The Hartree–Fock weight in trans-HSiSH, from energy moments

HSiSH is a chain H–Si–S–H′ with dihedral angle τ (0° is cis), with z pointing from Si to S and H in the yz plane on the +y side. It has Si–H = 1.53 Å, Si–S = 2.15 Å, S–H′ = 1.36 Å, ∠HSiS = 90°, ∠H′SSi = 98° and τ = 180°. Ĥ is the Coulomb Hamiltonian of 8 electrons (24 more are frozen) in 7 orbitals: 11a′² 12a′² 3a″² 13a′² of Hartree–Fock (RHF) in cc-pVDZ, and the span of their 3 most occupied MP2 natural virtuals. Its rounded integrals define a finite-basis problem, not the continuum one. Energies are in mEh, with totals counted from E(RHF) = −687.612 Eh. The Fock levels are 11a′ −525 (60% on S), 12a′ −456 (42% on S), 3a″ −396 (91% on S), 13a′ −340 (71% on Si), 4a″ 180, 14a′ 268 (57% on Si) and 15a′ 397. Percentages are uncertified weights of orbitals on atoms and, below, of vectors in excitations i → a of the RHF determinant (only the largest are listed).

ψ is the lowest of 260 ¹A′ states (in Cs), with energy E₀. Bound w = |⟨Φ|ψ⟩|², for the RHF determinant Φ, from its Lanczos coefficients a_k (diagonal) and b_k, which encode its energy moments, and a sharp floor under the second level. Bounds are rounded outwards. Widths are taken from the printed bounds; other table entries, intermediate steps and diagnostics use unrounded values.

As exceptions, (V/D)², the share of the variance and the share of the slack come from the printed numbers.

The second ¹A′ level (63% 3a″ → 4a″), rounded down, is β = 291. A verified Cholesky factorization of Ĥ − β plus a rank-one term proves that only ψ lies below it (this step needs the whole matrix, and is not timed below). So w is Φ's whole weight below 291. These are the heaviest excitations in ψ, each with the norm V and mean energy D of its part of ĤΦ, and the first-order weight (V/D)² (all uncertified):
excitation | coupling V | energy D | (V/D)² | weight in ψ
3a″² → 4a″² | 57 | 805 | 0.0050 | 0.0040
12a′ 3a″ → 4a″ 14a′ | 67 | 897 | 0.0056 | 0.0039
11a′² → 15a′² | 80 | 1254 | 0.0041 | 0.0037
13a′² → 14a′² | 49 | 789 | 0.0039 | 0.0035
3a″ 13a′ → 4a″ 14a′ | 48 | 730 | 0.0043 | 0.0031

Their V² make up 51% of the variance, b₁² = 192.39². With a₁ = 0, Cantelli's inequality gives w ≥ 291²/(291² + 192.39²) ≈ 0.695. Next, a₂ = 1132.42, so the Ritz values are 566.21 ∓ √(566.21² + 192.39²) = −31.79 and 1164.21. As E₀ is below the first, averaging (Ĥ − 1164.21)² in Φ gives w ≤ (192.39² + 1164.21²)/1196.00² ≈ 0.974 (Gauss). For the other side, the pivots of the Lanczos matrix minus β start from d₁ = −291, with d₂ = 1132.42 − 291 + 192.39²/291 = 968.6. Closing the chain with a* = β + b₂²/d₂ = 291 + 372.24²/968.6 = 434.1 makes β an eigenvalue, with the levels −41.9, 291 and 1317.4 (Gauss–Radau) and the lowest eigenvector (1, −0.2178, 0.1704). No spectrum with these moments has less weight below β (Chebyshev–Markov–Stieltjes), so w ≥ 1/(1 + 0.2178² + 0.1704²) ≈ 0.928.

Repeating this for 8 steps (0.6 ms to find a_k and b_k), the lowest levels also enclose E₀ (Lehmann, Ritz). The last column uses the uncertified w = 0.96438:
k | a_k | b_k | d_k | a* | E₀ ≥ | E₀ ≤ | w ≥ | w ≤ | width/(1 − w)
1 | 0 | 192 | −291 | 164 | −127.2 | 0 | 0.695 | 1 | 8.6
2 | 1132 | 372 | 969 | 434 | −42.0 | −31.7 | 0.928 | 0.974 | 1.3
3 | 1684 | 756 | 1250 | 748 | −36.0 | −34.0 | 0.957 | 0.969 | 0.34
4 | 1714 | 773 | 966 | 910 | −35.16 | −34.67 | 0.9624 | 0.9660 | 0.10
5 | 2011 | 894 | 1101 | 1016 | −34.97 | −34.82 | 0.9639 | 0.9652 | 0.036
6 | 1666 | 716 | 649 | 1081 | −34.928 | −34.888 | 0.96423 | 0.96466 | 0.012
7 | 1901 | 819 | 820 | 1110 | −34.918 | −34.905 | 0.96434 | 0.96449 | 0.0042
8 | 1742 | 759 | 633 | 1200 | −34.9151 | −34.9118 | 0.964370 | 0.964417 | 0.0013

At k = 3, 62% of the slack is in the lower bound, whose spectrum puts 0.016 at 291. The true second level has 0.0020, and the heaviest excited levels have 0.0020 at 291 (63% 3a″ → 4a″), 0.0017 at 515 (72% 13a′² → 4a″²) and 0.0017 at 881 (22% 11a′ 12a′ → 4a″²), uncertified. Lowering β to 128 or 30 would leave w ≥ 0.934 or 0.811. Knowing E₀ = −34.91 would give Eckart's w ≥ 291/325.91 ≈ 0.892, and Gordon's w ≤ 1/(1 + (34.91/192.39)²) ≈ 0.969, and then [0.9591, 0.9656] at k = 2, [0.9633, 0.9648] at k = 3 and [0.96415, 0.96452] at k = 4.

Varying Si–S, with new orbitals each time:
Si–S | b₁ | a₂ | b₂ | β | w ≥ (Cantelli) | w at k = 2 | w later | heaviest excitation
1.90 Å | 181 | 1108 | 374 | 311 | 0.746 | [0.936, 0.976] | [0.9637, 0.9673] at k = 4 | 0.51% 13a′² → 4a″²
2.15 Å | 192 | 1132 | 372 | 291 | 0.695 | [0.928, 0.974] | [0.9624, 0.9660] at k = 4 | 0.40% 3a″² → 4a″²
2.50 Å | 205 | 1094 | 372 | 265 | 0.626 | [0.909, 0.969] | [0.9553, 0.9596] at k = 4 | 0.68% 13a′² → 14a′²
2.90 Å | 205 | 1032 | 406 | 215 | 0.523 | [0.866, 0.965] | [0.9429, 0.9463] at k = 5 | 2.3% 13a′² → 14a′²
3.40 Å | 204 | 1013 | 467 | 142 | 0.325 | [0.757, 0.964] | [0.9012, 0.9051] at k = 7 | 6.5% 13a′² → 14a′²